Weighted clusters for the spin-1/2 XXZ model on the simplex-decorated kagome lattice, J = (−1, −1, −1, −1), Δ = −1.5

Spins 1/2 sit on the infinite kagome lattice with every site replaced by a fully connected group of sites, one for each of its bonds. Its 2D cell has twelve sites (A1 to A12), and A6(−1,1) is A6 shifted by (−1,1) cells. Each cell's 24 bonds form four symmetry classes:
class 1, J₁ = −1: A1–A3, A2–A5, A4–A8, A6–A12, A7–A10, A9–A11 (making dimers)
class 2, J₂ = −1: A1–A5, A2–A3, A4–A6, A7–A9, A8–A12, A10–A11 (making dimers)
class 3, J₃ = −1: A1–A2, A3–A5, A4–A12, A6–A8, A7–A11, A9–A10 (making dimers)
class 4, J₄ = −1: A1–A7, A2–A6(−1,1), A3–A4, A5–A9(0,1), A8–A10, A11–A12(−1,0) (making dimers)
H = Σ J (SˣᵢSˣⱼ + SʸᵢSʸⱼ + Δ SᶻᵢSᶻⱼ) counts each bond once, with Δ = −1.5 and ħ = 1. Bound the ground-state energy per site, e.

Bounds are rounded outwards (lower ones down, upper ones up). Gaps and percentages come from the printed numbers.

Let t₁, t₂, t₃, t₄ be the means of ⟨SˣSˣ + SʸSʸ⟩ over each class and z₁, z₂, z₃, z₄ those of ⟨SᶻSᶻ⟩ over each class. Then e = −0.5 t₁ − 0.5 t₂ − 0.5 t₃ − 0.5 t₄ + 0.75 z₁ + 0.75 z₂ + 0.75 z₃ + 0.75 z₄. One bond splits by its total Sᶻ, with levels −0.875, 0.125, 0.375. Term by term, e ≥ −2 × 0.875 = −1.7500.

Any state bounds e from above. These repeat a unit along the given cell vectors, perhaps with commuting or disjoint gates on top, so that interval arithmetic can evaluate them on the infinite lattice.
optimized unit | repeated by | e ≤
twelve unentangled spins | (1,0) (0,1) | −0.5 + 10⁻⁶
twelve spins with 24 commuting gates exp(−iθSᶻSᶻ), one a bond, in local axes | (1,0) (0,1) | −0.6988
one 12-site cluster | (1,0) (0,1) | −0.7131
two 12-site clusters joined by six 4-site gates | (1,0) (1,−2) | −0.7317

For Anderson's cluster bound, spread one cell's total couplings, −6 for t₁, −6 for t₂, −6 for t₃, −6 for t₄, 9 for z₁, 9 for z₂, 9 for z₃ and 9 for z₄, over the matching terms in a cluster, to make an operator W. Averaged over its symmetry copies, ⟨W⟩ = 12e in the ground state, so e ≥ λ/12 for its lowest eigenvalue λ. The weights can be tuned, and other terms added with weights that cancel over equivalent places, since neither changes that average. These are six of 50 clusters tried with tuned weights, each the best trade-off of bound and simplicity in its size range, except V, picked as a weaker contrast:
I, a class-3 bond with its four neighbours: A1, A2, A3, A5, A7, A6(−1,1)
II, a tetrahedron with its four neighbours: A1, A2, A3, A5, A4, A7, A9(0,1), A6(−1,1)
III, a class-1 bond with two of its four neighbours and six further sites: A1, A3, A4, A7, A8, A10, A11, A12, A6, A9
IV, a hexagon with its six neighbours: A1, A3, A4, A8, A10, A7, A2, A5, A6, A9, A11, A12
V, a tetrahedron with its four neighbours and four further sites: A1, A2, A3, A5, A4, A7, A9(0,1), A6(−1,1), A8, A10, A11(0,1), A12(−1,1)
VI, a class-1 bond with its four neighbours and eight further sites: A1, A3, A2, A5, A4, A7, A8, A10, A11, A12, A6, A9, A9(0,1), A6(−1,1)

The table has certified lower bounds on e, with the number of free weights in brackets. The gap is from a row's best bound to the best trial state's energy, relative to that energy's magnitude, 0.7317.
cluster | sites | bonds by class | equal weights | tuned weights | added pair terms | added four-site terms | gap | seconds
I | 6 | 2+2+2+2 | −0.8462 | −0.8012 (2) | none free | −0.7996 (3) | 9.3% | 0.2
II | 8 | 2+2+2+4 | −0.7855 | none free | none free | none free | 7.4% | 0.2
III | 10 | 5+4+4+3 | −0.8285 | −0.7710 (10) | −0.7687 (24) | not run | 5.1% | 1
IV | 12 | 6+6+6+3 | −0.8042 | −0.7683 (2) | none free | not run | 5.0% | 0.8
V | 12 | 6+2+2+6 | −0.9271 | −0.7731 (4) | −0.7650 (10) | not run | 4.6% | 1
VI | 14 | 6+6+6+5 | −0.8030 | −0.7590 (18) | −0.7522 (56) | not run | 2.8% | 18
On VI, tuned weights close 62% of the gap from −0.8030 and added pair terms 9.5%.

Number the sites of IV from 1 to 12. Each row's terms share its weight evenly.
for | terms | equal weight | mean in a ground state of that W | tuned weight
t₁ | 1–2, 3–4, 5–6 | −3 | 0.213 | −8.7
t₁ | 7–8, 9–12, 10–11 | −3 | 0.375 | 2.7
t₂ | 1–8, 2–7, 3–9, 4–12, 5–11, 6–10 | −6 | 0.250 | −6
t₃ | 1–7, 2–8, 3–12, 4–9, 5–10, 6–11 | −6 | 0.250 | −6
t₄ | 1–6, 2–3, 4–5 | −6 | 0.317 | −6
z₁ | 1–2, 3–4, 5–6 | 4.5 | −0.057 | 4
z₁ | 7–8, 9–12, 10–11 | 4.5 | −0.125 | 5
z₂ | 1–8, 2–7, 3–9, 4–12, 5–11, 6–10 | 9 | −0.049 | 9
z₃ | 1–7, 2–8, 3–12, 4–9, 5–10, 6–11 | 9 | −0.049 | 9
z₄ | 1–6, 2–3, 4–5 | 9 | −0.143 | 9
Equal weights let t₁ be 0.213 on 1–2 but 0.375 on the equivalent 7–8. Tuning gives these two terms the weights −2.9 and 0.90, and both means become 0.281 in a mixture of the tuned W's lowest states. For total Sᶻ = 0, 1, 2, 3, 4, W's lowest levels are −9.2192, −8.8130, −7.9405, −6.3702, −2.8045, and no other sector goes below the least of them. With these rounded weights, interval Cholesky factorization proves W ≥ −9.2192, so e ≥ −0.7683.

The best lower bound is the table's entry for VI with added pair terms, whose certificate isn't printed. So −0.7522 ≤ e ≤ −0.7317, which is 0.2317 to 0.2522 below the unentangled state's −0.5. Diagonalizing 12 sites with periods (1,0) (0,1) gives an uncertified −0.7639, which the lower bound rules out for the infinite lattice.
uncertified mean | optimum of cluster VI | best trial state | difference × coefficient in e
t₁ | 0.2922 | 0.2936 | −0.0007
t₂ | 0.2917 | 0.2943 | −0.0013
t₃ | 0.2917 | 0.2943 | −0.0013
t₄ | 0.2118 | 0.1802 | 0.0158
z₁ | −0.0681 | −0.0664 | 0.0013
z₂ | −0.0664 | −0.0669 | −0.0004
z₃ | −0.0664 | −0.0669 | −0.0004
z₄ | −0.0772 | −0.0672 | 0.0075
The last column adds up to 0.0205, which is cluster VI's gap.

Retuning cluster IV, without added terms, at other values of Δ gives these bounds, beside some of its uncertified means:
Δ | e ≥ | z₁ | z₂ | z₃ | z₄
−3 | −1.0156 | −0.06 | −0.08 | −0.08 | −0.14
−2.5 | −0.9273 | −0.06 | −0.08 | −0.08 | −0.12
−2 | −0.8448 | −0.06 | −0.08 | −0.08 | −0.11
−1 | −0.6982 | −0.06 | −0.07 | −0.07 | −0.07
−0.5 | −0.6350 | −0.06 | −0.06 | −0.06 | −0.06
0.5 | −0.5332 | −0.04 | −0.04 | −0.04 | −0.03
Used as a trial state at another Δ, the original ground state has energy e + (−0.5 z₁ − 0.5 z₂ − 0.5 z₃ − 0.5 z₄)(Δ + 1.5), which can't be below that row's bound. Since e ≤ −0.7317, Δ = 0.5 gives 0.5 z₁ + 0.5 z₂ + 0.5 z₃ + 0.5 z₄ ≤ (−0.5332 + 0.7317)/(−2) ≤ −0.099 and Δ = −3 gives 0.5 z₁ + 0.5 z₂ + 0.5 z₃ + 0.5 z₄ ≥ (−1.0156 + 0.7317)/1.5 ≥ −0.190.